Jaynes–Cummings–Hubbard model on the stacked triangular lattice at filling 1

Each site of the infinite stacked triangular lattice (triangular layers directly above one another) holds any number of photons a, and one two-level atom with lowering operator σ, so that n = a†a + σ†σ counts excitations. A site has 6 in-plane bonds and 2 interlayer bonds.
H = −Σ_in-plane K_ij − 0.1 Σ_interlayer K_ij + Σ u_i, with K_ij = a_i†a_j + h.c. and u = −60σ†σ − 60(a†σ + σ†a).
Bound e, the lowest energy per site at mean density ⟨n⟩ = 1.

Bounds and percentage ranges are rounded outwards (lower ends down, upper ends up), and the tail's coefficients down. Gaps and other percentages come from the printed numbers.

Anderson's bound writes H as a sum of overlapping cluster Hamiltonians h, each at least its lowest level. A chemical potential handles the density: replacing u by v = u + 31n shifts e by 31. Each h conserves N = Σ n, so small N can be diagonalized (levels at or near the minimum are rounded down, to certified floors). For the tail of large N, h is bounded by a sum of one-site floors, since ±K_ij ≤ n_i + n_j, and a tangent to the lower polariton, −30 − √(900 + 3600n), gives u ≥ −3125/38 − (360/19)n.
An in-plane bond has h = −K₁₂ + (5/31)(v₁ + v₂). On |σ, σ⟩, |a, σ⟩, |a, a⟩, |aσ, 0⟩, |a², 0⟩ (symmetrized) it is [−290/31, −(300/31)√2, 0, 0, 0; −(300/31)√2, 10/31, −(300/31)√2, −1, 0; 0, −(300/31)√2, 10, 0, −2; 0, −1, 0, 10/31, −(300/31)√2; 0, 0, −2, −(300/31)√2, 10]. For N = 0…5 the lowest levels are 0, −10.944, −21.3754, −21.329, −20.817, −19.939. For whole n the floor is (556/589)n − 13.265 ≥ 0.92n − 13.265 on each end, so h ≥ 0.92N − 26.53, which is at least −21.01 from N = 6 on.
An interlayer bond has 0.1 times the h of an in-plane bond.
So e ≥ −31 + 3 × (−21.3754) − 2.1376 ≥ −97.264.

Trial states bound e from above. The best Gutzwiller product of one-site states that was found has n = 1. On-site energy −97.082 and hopping 0 give e ≤ −97.082. Products of clusters of 2 sites, holding 1/6 of the in-plane bonds, give −97.086. Those of 3 sites, holding 1/3 of the in-plane bonds, give −97.091. Those of 4 sites, holding 5/12 of the in-plane bonds, give −97.094. A pair gas starts from n = 1 everywhere, each site in its lowest state, with energy −97.082. Exciting a bond to the normalized first-order correction to its two sites costs Δ = 74.33, with matrix element τ = 0.8378 and 0.08378 on in-plane and interlayer bonds. Let ψ be the square root of a distribution that excites disjoint bonds with weight y² each, y = 0.011 and 0.0011. As ψ ≥ 0 and no off-diagonal element of H is positive, other hops can be dropped, and a bond that is excited with probability w adds at most w(Δ − 2τ/y). The monomer–dimer recursion gives w ≥ 0.0001208 and 1.208×10⁻⁶. With 3 and 1 bonds per site that adds at most −0.028, so e ≤ −97.110.

In the table, a cluster's bonds first have equal weights within a class, each with its share of its ends. Then each u, n and bond gets its own weight. The chemical potential is optimized for every entry. Sectors up to the listed N (lower for a row's smaller clusters) are certified one by one, on symmetric states, which hold the lowest level by Perron–Frobenius. An asterisk means that the tail's floor is reached, so a higher N could do better. Gaps from the reweighted bounds to −97.110 are relative to T = 0.0554, the size of the retained hopping energy in the pair gas.
clusters | sites | N ≤ | states in the largest sector | e ≥ (equal) | e ≥ (reweighted) | gap | seconds
bonds | 2, 2 | 18 | 37 | −97.264 | −97.264 | 278% | 0.1
pairs of adjacent bonds of one class | 3, 3 | 10 | 211 | −97.210 | −97.183* | 132% | 0.6
triangles + interlayer bonds | 3, 2 | 10 | 77 | −97.182 | −97.182 | 130% | 0.2
two triangles on one bond + interlayer bonds | 4, 2 | 12 | 1319 | −97.162* | −97.153 | 78% | 0.6

For the two triangles on one bond + interlayer bonds, leaving the weights of n, of u or of the bonds unoptimized gives −97.159, −97.161 or −97.156. With all weights free, also making equivalent sites agree on every P(n) up to n = 4 gives −97.152. Thus −97.152 ≤ e ≤ −97.110, and the Gutzwiller bound is too high by 50% to 127% of T.

With the hopping scaled by s, using reweighted two triangles on one bond + interlayer bonds (the Gutzwiller bound stays at −97.082):
s | e ≥
1/4 | −97.087
1/2 | −97.100
3/4 | −97.122
5/4 | −97.196
3/2 | −97.249 (limited by the tail)
2 | −97.393 (limited by the tail)
As e is concave in s, the true hopping energy at s = 1 is at least (−97.249 + 97.11)/0.5 = −0.278 and at most (−97.11 + 97.087)/0.75 < −0.030.